Zero-point isotope shift between ²⁰³Tl²⁷Al and ²⁰⁵Tl²⁷Al

The ³Σ⁻ state of ²⁰³Tl²⁷Al, not rotating and with electron spin ignored, is modelled in cm⁻¹ on the whole line by

H = −1.196246 d²/dx² + V, V = 10930y² + 400y³ + 600y⁴ − 600y⁵, y = 1 − e⁻ˣ < 1.

Here x = 1.3(r − 2.654) for a bond length r in Å, and the reduced mass 23.81567 u gives the kinetic coefficient K = 1.196246. V was fitted to CCSD(T)/def2-TZVPP energies from 2.39 to 3.14 Å (rms error 1 cm⁻¹ about its unrounded minimum) and made to keep a single well outside that range; the rounded numbers define H.

For ²⁰⁵Tl²⁷Al (reduced mass 23.843 u) V is the same and K = 1.194875. With E(K) the lowest eigenvalue, bound Δ = E(1.196246) − E(1.194875), and the rms spread of r in ²⁰³Tl²⁷Al. All claims are about this model, not about experiment.

Bounds, including derived ones and any figure marked "at least", are rounded outwards (lower ones down, upper ones up). Percentages of Δ come from the printed bounds, and ⟨V⟩ is the printed upper bound less the kinetic energy.

Sturm's theorem gives V ≥ 10888(y + 0.00013)² − 0.039, a Morse curve, so at each K used below

E(K) ≥ 1.00013√(10888K) − K/4 − 0.039.

This is 113.802 for ²⁰³Tl²⁷Al and 113.737 for ²⁰⁵Tl²⁷Al. The state exp(−px − be⁻ˣ) has kinetic energy Kp/2. For ²⁰³Tl²⁷Al, p = 95.23 and b = 95.7 give 56.959253 and ⟨V⟩ ≈ 57.147146, so E ≤ 114.106399, with energy variance 0.1213. For ²⁰⁵Tl²⁷Al, p = 95.23 and b = 95.7 give 56.893973 and ⟨V⟩ ≈ 57.147146, so E ≤ 114.041119, with energy variance 0.1127. From V ≥ 10900(y + 0.0003)² − 1, the next levels are at least 338.9 and 338.7. Temple's inequality subtracts 0.1213/224.79 and 0.1127/224.66, leaving the lower bounds 114.105859 and 114.040616.

Subtracting gives −0.24 ≤ Δ ≤ 0.37 with the Morse bound, which does not even fix the sign. But H is linear in K, so E(K) is concave, and the slope Δ/0.001371 lies between those of chords reaching a distance h further out on either side, to fictitious masses. Errors in E are then multiplied by 0.001371/h, while curvature costs more as h grows. With h = 0.2, the Morse formula gives E(1.396246) ≥ 122.925 and E(0.994875) ≥ 103.803, so

(122.925 − 114.106399)/0.2 ≤ Δ/0.001371 ≤ (114.041119 − 103.803)/0.2, or 0.0604 ≤ Δ ≤ 0.0702.

The table repeats this with three grades of bound on E, each also calculated at the fictitious masses. The last multiplies the trial state by a sextic in y (7 ms per mass), which gives [114.1062042, 114.1062043] and [114.0409348, 114.0409349] for the two real ones.

Δ from | Morse | Temple | Temple, 7 functions
subtraction | [−0.24, 0.37] | [0.0647, 0.0658] | [0.0652693, 0.0652695]
h = 0.6 | [0.057, 0.078] | [0.058, 0.077] | [0.058, 0.077]
h = 0.2 | [0.0604, 0.0702] | [0.0627, 0.0683] | [0.0627, 0.0683]
h = 0.05 | [0.056, 0.075] | [0.0645, 0.0661] | [0.0645, 0.0660]
h = 0.01 | [0.023, 0.107] | [0.06504, 0.06550] | [0.06511, 0.06543]
h = 0.002 | [−0.15, 0.28] | [0.06486, 0.06567] | [0.065223, 0.065316]

With the Morse bound, chords at h = 0.2 narrow the width from 935% of Δ to 15%. With Temple's, chords at h = 0.01 narrow the width from 1.7% of Δ to 0.70%. With 7 functions, subtraction (0.00031% of Δ) beats the best chords (0.14%, at h = 0.002). The table's best ends give 0.0652693 ≤ Δ ≤ 0.0652695 cm⁻¹. The harmonic rule √10930·(√1.196246 − √1.194875) = 0.0655438 is too high by at least 0.00027; less the Morse term 0.001371/4 it is 0.0652011, too low by at least 6.8×10⁻⁵.

The slope dE/dK is ⟨−d²/dx²⟩. Chords to K = 1.196246 ± 0.001, with 11 functions, put it between 47.5834 and 47.6035, so Heisenberg's inequality gives Var x ≥ 1/(4·47.6035). In the other direction, the sum rule Σₙ(Eₙ − E₀)|x₀ₙ|² = 1.196246 gives Var x ≤ 1.196246/(E₁ − E₀). From V ≥ 10900(y + 0.0005)² − 1, E₂ ≥ 562, and Lehmann's method with 10 functions proves E₁ − E₀ ≥ 226.615. Dividing by the scale 1.3 Å⁻¹, the rms spread of r in ²⁰³Tl²⁷Al lies in [5.574, 5.589] pm. A grid solution has 5.582 pm, with 0.49% of the sum rule beyond n = 1 (both uncertified). The harmonic value 5.5634 pm is too low by at least 0.010 pm.

Gaps and ratios use the printed bounds unless stated. Intermediate decimals and uncertified values are each rounded from full precision.